Where the heavier nuclei go in HeH₄⁵⁺ as a piece of the face-centred cubic lattice

Sites 1–5 are fixed at (0,1,0), (0,2,1), (1,0,0), (2,1,0) and (3,1,1), in units of 1.1/√2. Arrangement I has He on 1; II has He on 2; III has He on 3; IV has He on 4; V has He on 5. The other sites hold protons. An electron in ℝ³ has H = −½Δ − Σ Zᵢ/rᵢ in atomic units, Zᵢ being the 5 charges and rᵢ its distances to them. How do I, II, III, IV and V rank by the ground energy E, and by E + U with the nuclear repulsion U?

Bounds are rounded outwards (lower ones down, upper ones up). Differences and the percentage come from the printed bounds.

First, each one's point group, its repulsion, and the upper bound from an atomic orbital exp(−Zᵢrᵢ) on the best site:
I (C₁): U = 6/1.1 + 2/√2.42 + 3/√3.63 + 3/√6.05 is in [9.534459, 9.534460]. Site 1 feels the potential 2/1.1 + 1/1.56 + 1/2.46 ≈ 2.87, and gives E ≤ −4.79.
II (C₁): U = 5/1.1 + 1/√2.42 + 5/√3.63 + 3/√6.05 is in [9.032271, 9.032272]. Site 2 feels the potential 1/1.1 + 2/1.91 + 1/2.46 ≈ 2.36, and gives E ≤ −4.32.
III (C₁): U = 6/1.1 + 1/√2.42 + 5/√3.63 + 2/√6.05 is in [9.534804, 9.534805]. Site 3 feels the potential 2/1.1 + 2/1.91 ≈ 2.87, and gives E ≤ −4.79.
IV (C₁): U = 6/1.1 + 2/√2.42 + 4/√3.63 + 2/√6.05 is in [9.652765, 9.652766]. Site 4 feels the potential 2/1.1 + 1/1.56 + 1/1.91 ≈ 2.98, and gives E ≤ −4.90.
V (C₁): U = 5/1.1 + 1/√2.42 + 4/√3.63 + 4/√6.05 is in [8.913965, 8.913966]. Site 5 feels the potential 1/1.1 + 1/1.91 + 2/2.46 ≈ 2.25, and gives E ≤ −4.20.

By Lieb's monotonicity theorem, E can't fall if none of the 10 distances shrinks. No matching of equal nuclei does that for any two of I, II, III, IV and V.

Write E = −k²/2. Relative to −½Δ + k²/2, each k/rᵢ has the eigenvalue 1/n on the nth shell of Sturmians (hydrogen orbitals with exponent k) about its site. Raising these to 1/(N+1) past shell N can only strengthen the attraction, and dropping them only weaken it, so finite matrices enclose E (Birman–Schwinger). The table has these enclosures, and how many of the 10 pairs they order.
N | I | II | III | IV | V | by E | by E+U | time
2 | [−5.87, −3.69] | [−5.73, −3.37] | [−5.87, −3.70] | [−5.88, −3.71] | [−5.72, −3.27] | 0 | 0 | 0.2 s
4 | [−5.12, −4.70] | [−4.77, −4.36] | [−5.14, −4.77] | [−5.17, −4.83] | [−4.70, −4.27] | 3 | 0 | 0.3 s
6 | [−5.03, −4.90] | [−4.67, −4.54] | [−5.06, −4.95] | [−5.091, −4.992] | [−4.58, −4.44] | 6 | 5 | 0.8 s
9 | [−4.999, −4.958] | [−4.633, −4.592] | [−5.030, −4.994] | [−5.068, −5.034] | [−4.541, −4.498] | 9 | 8 | 10 s

N = 9 leaves open I/III in E, and I/III, II/V in E + U. The ground state is invariant under its point group, and the same shells give a floor ρ under the second invariant level. So an invariant Gaussian trial function with variance σ² has Temple's E ≥ ⟨H⟩ − σ²/(ρ − ⟨H⟩).
I: 565 functions (27 s) give E ≤ ⟨H⟩ ≤ −4.983546 and σ² ≤ 0.000142; with ρ = −3.63, E(I) ≥ −4.983546 − 0.000142/1.353546 ≥ −4.98366.
II: 565 functions (27 s) give E ≤ ⟨H⟩ ≤ −4.616580 and σ² ≤ 0.000133; with ρ = −3.72, E(II) ≥ −4.616580 − 0.000133/0.89658 ≥ −4.61673.
III: 565 functions (20 s) give E ≤ ⟨H⟩ ≤ −5.0159717 and σ² ≤ 0.000127; with ρ = −3.4, E(III) ≥ −5.0159717 − 0.000127/1.6159717 ≥ −5.016051.
V: 565 functions (25 s) give E ≤ ⟨H⟩ ≤ −4.523938 and σ² ≤ 0.000111; with ρ = −3.75, E(V) ≥ −4.523938 − 0.000111/0.773938 ≥ −4.52409.

With the best bounds above, the differences in E are III − IV in [0.017, 0.053], I − III in [0.03231, 0.03251], II − I in [0.36681, 0.36708] and V − II in [0.09249, 0.09280]. So IV < III < I < II < V. The widest enclosure is 6.7% of the least difference between IV and V, 0.50991. The differences in E + U are II − V in [0.02551, 0.02582], III − II in [0.10306, 0.10330], I − III in [0.03196, 0.03217] and IV − I in [0.033, 0.068]. So V < II < III < I < IV.